Anderson's cluster bound for the three-state quantum Potts model on the infinite diamond lattice

Each site is bonded to its four nearest neighbours. Each site has one of three colours. A bond with equal colours has energy J, and each change of one site's colour has amplitude −h. Enclose the ground-state energy per site, e₀, for
  (a) J = −3; h = 5
  (b) J = −3; h = 3
  (c) J = −3; h = 6

Bounds are rounded outwards (lower ones down, upper ones up). Percentages come from the rounded numbers as printed.

(a) The lattice contains a star with four arms, with bonds 1–2, 1–3, 1–4, 1–5. Let K be the same model on this cluster, with J = −3; h = 6 on site 1 and 1 elsewhere. Its couplings total ΣJ = −12, Σh = 10, which is what H has for 2 sites, counting half of each bond at a site. The lattice's symmetries reach every site and every bond, so all copies of K add up to a multiple of H. Hence e₀ is at least K's lowest level divided by that number of sites.

No off-diagonal element is positive, so by Perron–Frobenius some ground state is nonnegative and has every symmetry. Up to the site permutations (2 3 4 5) and (2 3), and renaming the colours, the amplitudes (with their weights) are ψ₁ on AAAAA (3), ψ₂ on AAAAB (24), ψ₃ on AAABB (36), ψ₄ on AAABC (36), ψ₅ on AABBB (24), ψ₆ on AABBC (72), ψ₇ on ABBBB (6), ψ₈ on ABBBC (24), ψ₉ on ABBCC (18). The weight w counts the configurations that share an amplitude. K is symmetric for the squared norm Σ wψ², and ⟨K⟩ = Σ wψ(Kψ)/Σ wψ². On the amplitudes, K acts as
  (Kψ)₁ = −12ψ₁ − 8ψ₂ − 12ψ₇
  (Kψ)₂ = −ψ₁ − 10ψ₂ − 3ψ₃ − 3ψ₄ − 6ψ₅ − 6ψ₈
  (Kψ)₃ = −2ψ₂ − 12ψ₃ − 2ψ₄ − 2ψ₅ − 2ψ₆ − 6ψ₉
  (Kψ)₄ = −2ψ₂ − 2ψ₃ − 6ψ₄ − 16ψ₆
  (Kψ)₅ = −6ψ₂ − 3ψ₃ − 3ψ₅ − 3ψ₆ − ψ₇ − 7ψ₈
  (Kψ)₆ = −ψ₃ − 8ψ₄ − ψ₅ − 11ψ₆ − ψ₈ − ψ₉
  (Kψ)₇ = −6ψ₁ − 4ψ₅ − 6ψ₇ − 4ψ₈
  (Kψ)₈ = −6ψ₂ − 7ψ₅ − 3ψ₆ − ψ₇ − 3ψ₉
  (Kψ)₉ = −12ψ₃ − 4ψ₆ − 4ψ₈
For any positive ψ, the lowest level is a weighted average of the entry-by-entry ratios Kψ/ψ, as the overlap of ψ with that nonnegative ground state shows. So the least ratio is a lower bound (Barta). ψ = (78, 57, 46, 44, 42, 38, 43, 37, 35) gives Kψ = (−1908, −1392, −1124, −1078, −1022, −930, −1042, −898, −852), so e₀ ≥ (−49/2)/2 = −49/4 = −12.25.

For an upper bound, give every site the unnormalized amplitudes (1, 1, 1). Two colours agree with probability 1/3, and the operator that sums all changes of a site's colour has the mean 2. With 2 bonds per site, e₀ ≤ −6·(1/3) − 5·2 = −12.

Hence −12.25 ≤ e₀ ≤ −12, a gap of 2.5% of the trial energy's depth below the spectrum's mean (at −2).

(b) The lattice contains a star with four arms, with bonds 1–2, 1–3, 1–4, 1–5. Let K be the same model on this cluster, with J = −9; h = 10 on site 1 and 2 elsewhere. Its couplings total ΣJ = −36, Σh = 18, which is what H has for 6 sites.

Now
  (Kψ)₁ = −36ψ₁ − 16ψ₂ − 20ψ₇
  (Kψ)₂ = −2ψ₁ − 29ψ₂ − 6ψ₃ − 6ψ₄ − 10ψ₅ − 10ψ₈
  (Kψ)₃ = −4ψ₂ − 28ψ₃ − 4ψ₄ − 4ψ₅ − 4ψ₆ − 10ψ₉
  (Kψ)₄ = −4ψ₂ − 4ψ₃ − 18ψ₄ − 28ψ₆
  (Kψ)₅ = −10ψ₂ − 6ψ₃ − 9ψ₅ − 6ψ₆ − 2ψ₇ − 12ψ₈
  (Kψ)₆ = −2ψ₃ − 14ψ₄ − 2ψ₅ − 23ψ₆ − 2ψ₈ − 2ψ₉
  (Kψ)₇ = −10ψ₁ − 8ψ₅ − 10ψ₇ − 8ψ₈
  (Kψ)₈ = −10ψ₂ − 12ψ₅ − 6ψ₆ − 2ψ₇ − 6ψ₉
  (Kψ)₉ = −20ψ₃ − 8ψ₆ − 8ψ₈
ψ = (89, 44, 28, 26, 25, 20, 31, 21, 18) gives Kψ = (−4528, −2238, −1424, −1316, −1267, −1008, −1568, −1030, −888), so e₀ ≥ (−4528/89)/6 = −2264/267 ≥ −8.4795.

For an upper bound, give every site the unnormalized amplitudes (1, 1, 1). Two colours agree with probability 1/3, and the operator that sums all changes of a site's colour has the mean 2. With 2 bonds per site, e₀ ≤ −6·(1/3) − 3·2 = −8.

Hence −8.4795 ≤ e₀ ≤ −8, a gap of 8.0% of the trial energy's depth below the spectrum's mean (at −2).

(c) The lattice contains a star with four arms, with bonds 1–2, 1–3, 1–4, 1–5. Let K be the same model on this cluster, with J = −6; h = 12 on site 1 and 3 elsewhere. Its couplings total ΣJ = −24, Σh = 24, which is what H has for 4 sites.

Now
  (Kψ)₁ = −24ψ₁ − 24ψ₂ − 24ψ₇
  (Kψ)₂ = −3ψ₁ − 21ψ₂ − 9ψ₃ − 9ψ₄ − 12ψ₅ − 12ψ₈
  (Kψ)₃ = −6ψ₂ − 24ψ₃ − 6ψ₄ − 6ψ₅ − 6ψ₆ − 12ψ₉
  (Kψ)₄ = −6ψ₂ − 6ψ₃ − 12ψ₄ − 36ψ₆
  (Kψ)₅ = −12ψ₂ − 9ψ₃ − 6ψ₅ − 9ψ₆ − 3ψ₇ − 15ψ₈
  (Kψ)₆ = −3ψ₃ − 18ψ₄ − 3ψ₅ − 24ψ₆ − 3ψ₈ − 3ψ₉
  (Kψ)₇ = −12ψ₁ − 12ψ₅ − 12ψ₇ − 12ψ₈
  (Kψ)₈ = −12ψ₂ − 15ψ₅ − 9ψ₆ − 3ψ₇ − 9ψ₉
  (Kψ)₉ = −24ψ₃ − 12ψ₆ − 12ψ₈
ψ = (72, 57, 48, 47, 43, 41, 41, 38, 37) gives Kψ = (−4080, −3240, −2724, −2670, −2436, −2328, −2328, −2154, −2100), so e₀ ≥ (−1080/19)/4 = −270/19 ≥ −14.2106.

For an upper bound, give every site the unnormalized amplitudes (1, 1, 1). Two colours agree with probability 1/3, and the operator that sums all changes of a site's colour has the mean 2. With 2 bonds per site, e₀ ≤ −6·(1/3) − 6·2 = −14.

Hence −14.2106 ≤ e₀ ≤ −14, a gap of 1.8% of the trial energy's depth below the spectrum's mean (at −2).